Ground-state bootstrap of two planar rotors with chiral coupling

The angles φⱼ have period 2π, and nⱼ = −i ∂/∂φⱼ has no cut-off. H = n₁² + n₂² + V, with
  V = 3 sin(φ₁ − φ₂) − 2 cos 3φ₁ − 2 cos 3φ₂.
Bound the ground energy E₀ on both sides.

Bounds are rounded outwards (lower ones down, upper ones up). Gaps and growth factors come from the printed numbers.

The ground state is invariant under (φ₁, φ₂) → (−φ₂, −φ₁). For an angle θ, write i[H, θ] = 2κm with [θ, m] = i, and V′ = i[m, V]. The stationarity of m sin tθ is the recursion 2κt⟨m cos tθ m⟩ = ⟨V′ sin tθ⟩ − ½κt³⟨cos tθ⟩. For instance, at t = 1:
  θ = 3φ₁: κ = 9, m = (1/3)n₁, V′ = cos(φ₁ − φ₂) + 2 sin 3φ₁
    ⟨m cos θ m⟩ = (2 − 9⟨cos 3φ₁⟩ + ⟨sin(2φ₁ + φ₂)⟩ + ⟨sin(4φ₁ − φ₂)⟩ − 2⟨cos 6φ₁⟩)/36
  θ = φ₁ − φ₂: κ = 2, m = 0.5n₁ − 0.5n₂, V′ = 3 cos(φ₁ − φ₂) + 3 sin 3φ₁ − 3 sin 3φ₂
    ⟨m cos θ m⟩ = −0.25⟨cos(φ₁ − φ₂)⟩ + 0.375⟨cos(2φ₁ + φ₂)⟩ + 0.375⟨cos(φ₁ + 2φ₂)⟩ + 0.375⟨sin(2φ₁ − 2φ₂)⟩ − 0.375⟨cos(4φ₁ − φ₂)⟩ − 0.375⟨cos(φ₁ − 4φ₂)⟩

For a real periodic F, H is the local energy ε = (H exp F)/exp F plus a positive form in the operators ∂ⱼ − ∂ⱼF. Take
  F = −0.54 sin(φ₁ − φ₂) + 0.18 cos 3φ₁ + 0.18 cos 3φ₂
  ∂₁F = −0.54 cos(φ₁ − φ₂) − 0.54 sin 3φ₁
  ∂₂F = 0.54 cos(φ₁ − φ₂) − 0.54 sin 3φ₂
  ε = −0.5832 + 1.92 sin(φ₁ − φ₂) − 0.38 cos 3φ₁ − 0.2916 sin(2φ₁ + φ₂) + 0.2916 sin(φ₁ + 2φ₂) − 0.38 cos 3φ₂ − 0.2916 cos(2φ₁ − 2φ₂) − 0.2916 sin(4φ₁ − φ₂) − 0.2916 sin(φ₁ − 4φ₂) + 0.1458 cos 6φ₁ + 0.1458 cos 6φ₂
A sum of squares proves ε ≥ −3.1, so E₀ ≥ −3.1. With more harmonics,
  F = −0.92 sin(φ₁ − φ₂) + 0.16 cos 3φ₁ + 0.07 sin(2φ₁ + φ₂) − 0.1 sin(φ₁ + 2φ₂) + 0.14 cos 3φ₂ + 0.06 cos(2φ₁ − 2φ₂) + 0.01 sin(4φ₁ − φ₂)
  ε = −1.1023 + 0.028 cos(φ₁ − φ₂) + 1.0712 sin(φ₁ − φ₂) − 0.4496 cos 3φ₁ + 0.012 sin 3φ₁ + 0.0416 cos(2φ₁ + φ₂) − 0.0976 sin(2φ₁ + φ₂) + 0.0068 cos(φ₁ + 2φ₂) − 0.1136 sin(φ₁ + 2φ₂) − 0.648 cos 3φ₂ − 0.0084 sin 3φ₂ − 0.3713 cos(2φ₁ − 2φ₂) − 0.0774 sin(2φ₁ − 2φ₂) − 0.2632 sin(4φ₁ − φ₂) − 0.3744 sin(φ₁ − 4φ₂) + 0.1103 cos 6φ₁ + 0.002 cos(5φ₁ + φ₂) + 0.0672 sin(5φ₁ + φ₂) − 0.01225 cos(4φ₁ + 2φ₂) − 0.0522 sin(4φ₁ + 2φ₂) + 0.028 cos(3φ₁ + 3φ₂) + 0.002 cos(3φ₁ − 3φ₂) − 0.2208 sin(3φ₁ − 3φ₂) − 0.025 cos(2φ₁ + 4φ₂) + 0.0294 sin(2φ₁ + 4φ₂) − 0.084 sin(φ₁ + 5φ₂) + 0.0882 cos 6φ₂ + 0.1036 cos(5φ₁ − 2φ₂) + 0.0504 cos(2φ₁ − 5φ₂) + 0.0192 sin(7φ₁ − φ₂) + 0.0144 cos(4φ₁ − 4φ₂) + 0.0042 sin(4φ₁ − 4φ₂) + 0.006 sin(6φ₁ − 3φ₂) − 0.00085 cos(8φ₁ − 2φ₂)
Now ε ≥ −2.51, so E₀ ≥ −2.51.

At level L, an operator O combines products of up to L of V's exponentials, and of up to L − 1 with one nⱼ. Every state has ⟨O†O⟩ ≥ 0, and the ground state is stationary and has ⟨O†[H, O]⟩ ≥ 0 too. The least and greatest ⟨H⟩ that they allow bound E₀, by exactly checked semidefinite duals. The gap is from the lower bound to the best trial energy, relative to the energy gained from V, −E₀ ≈ 1.93.

L | operators | lower, from ⟨O†O⟩ alone | lower | upper | gap | seconds
1 | 9 | −2.92 | −2.44 | none | 0.27 | 0.07
2 | 39 | −1.943 | −1.9300 | 2.21 | 0.0024 | 0.8
3 | 105 | −1.92566 | −1.92531042 | −0.23 | 3.5×10⁻⁷ | 19

Trial states give E₀ ≤ −1.61 (a product state) and E₀ ≤ −1.92530975 (all |nⱼ| ≤ 15). With constraints left out at level 2:

restriction | lower | distance from the best trial energy grows by
no exponential multiplies an nⱼ | −1.971 | ×9.7
only multiples of one term's angle | −1.977 | ×11
no product of two exponentials | −2.04 | ×24
no new operator uses 3φ₁ or 3φ₂ | −2.15 | ×48
no new operator uses φ₁ − φ₂ | −2.09 | ×35

The constraints bound other means too. The last two columns are uncertified.

mean of | certified at level 2, with ⟨H⟩ ≤ the trial energy | an optimum of ⟨O†O⟩ ≥ 0 at level 1 | product state
sin(φ₁ − φ₂) | [−0.729, −0.708] | −0.77 | −0.70
cos 3φ₁ | [0.241, 0.267] | 0.44 | 0.31
n₁² | [0.591, 0.658] | 0.59 | 0.86
n₁n₂ | [−0.296, −0.265] | −0.15 | 0 within 10⁻⁴
cos(φ₁ − φ₂) | [−0.109, −0.062] | 0 within 10⁻⁴ | −0.16

Second-order perturbation theory gives −2.694, which is provably too low. The harmonic approximation min V + ½Σω, with min V ≈ −6.695 and ω ≈ 5.94, 6.81, gives −0.32, which is provably too high.